Exactly solvable pieces for the spin-1/2 Heisenberg model on the fluorite net

Spins 1/2 sit on the infinite fluorite net (eight- and four-coordinated sites). Its 3D cell has three sites (A, B1, B2), and B1(1,0,0) is B1 shifted by (1,0,0) cells. Each cell's eight bonds are equivalent, with J = 1: A–B1, A–B1(1,0,0), A–B1(0,1,0), A–B1(0,0,−1), A–B2, A–B2(0,1,0), A–B2(−1,1,0), A–B2(0,1,1).
H = Σ J Sᵢ·Sⱼ counts each bond once, with ħ = 1. Bound the ground-state energy per site, e.

Decimal bounds are rounded outwards (lower ones down, upper ones up). Gaps and percentages come from the printed numbers.

Let c be the mean of ⟨S·S⟩ over the bonds. There are 8/3 bonds per site, so e = (8/3)c. An operator inequality on a small piece, averaged over its symmetry copies, constrains c in any state. Minimizing e under such constraints gives a lower bound. A piece's sites are numbered as listed, and a sum of spins shares its letter with its quantum number.

Single bonds allow −3/4 ≤ c ≤ 1/4, so e ≥ −2, with the optimum c = −3/4.

Stars.
(a) On the eight-arm star {A, B1, B2, B1(1,0,0), B1(0,1,0), B1(0,0,−1), B2(0,1,0), B2(−1,1,0), B2(0,1,1)}, K = S₂+…+S₉ and T = S₁+K give S₁·K = (1/2)T(T+1) − (1/2)K(K+1) − 3/8, with minimum −5/2 at (K, T) = (4, 7/2) (next −2 at (3, 5/2), then −3/2 at (2, 3/2)). Its eight bonds give 8c ≥ −5/2, which the last optimum's −6 violates.
By (a), e = (1/3)(8c) ≥ −5/6, now at c = −5/16.

Complete multipartite pieces.
(b) On the square {A, A(1,0,0), B1(1,0,0), B2(0,1,0)} (opposite corners first), K = S₁+S₂, L = S₃+S₄ and T = K+L give K·L = (1/2)T(T+1) − (1/2)L(L+1) − (1/2)K(K+1), with minimum −2 at (K, L, T) = (1, 1, 0) (next −1 at (1, 1, 1)). Its four bonds give 4c ≥ −2, which the last optimum's −5/4 satisfies.
They gain nothing, as c = −5/16 still satisfies the one inequality kept for these pieces.

Trial states give upper bounds.
Put B1 and B2 down and A up in every cell. Then 8 of 8 bonds are antiparallel, so c = −1/4 and e ≤ −2/3 < −0.6666.
On each antiparallel bond, with i up and j down, now apply exp(−2iθ SˣᵢSʸⱼ), and write s = sin θ, u = cos θ. These gates commute, and a partner of spin S shortens a site's mean spin by u^(2S). Summing 2S over a site's partners gives m = 8 (A) and 4 (B1, B2). With g = uᵐ⁻¹, a gated bond's ⟨S·S⟩ is multiplied by gᵢgⱼ + s(gᵢ + gⱼ):
  c = −(1/4)u¹⁰ − (1/4)su³ − (1/4)su⁷
At s = 0.18, c ≈ −0.29497 and e ≤ −0.7865.

Each row keeps the pieces above it, except in the last column. Gaps run from the exact fractions above to the −0.7865 of the gated state, relative to its magnitude.
pieces added | inequalities kept for these pieces (the strongest for each left side) | e ≥ | gap | e ≥ from these and single bonds
single bonds | 2 | −2.0000 | 154% | −2.0000
stars | 1 | −0.8334 | 6.0% | −0.8334
complete multipartite pieces | 1 | −0.8334 | 6.0% | −1.3334
The last column also rests on:
  for complete multipartite pieces, e = (2/3)(4c) ≥ −4/3

So −0.8334 ≤ e ≤ −0.7865.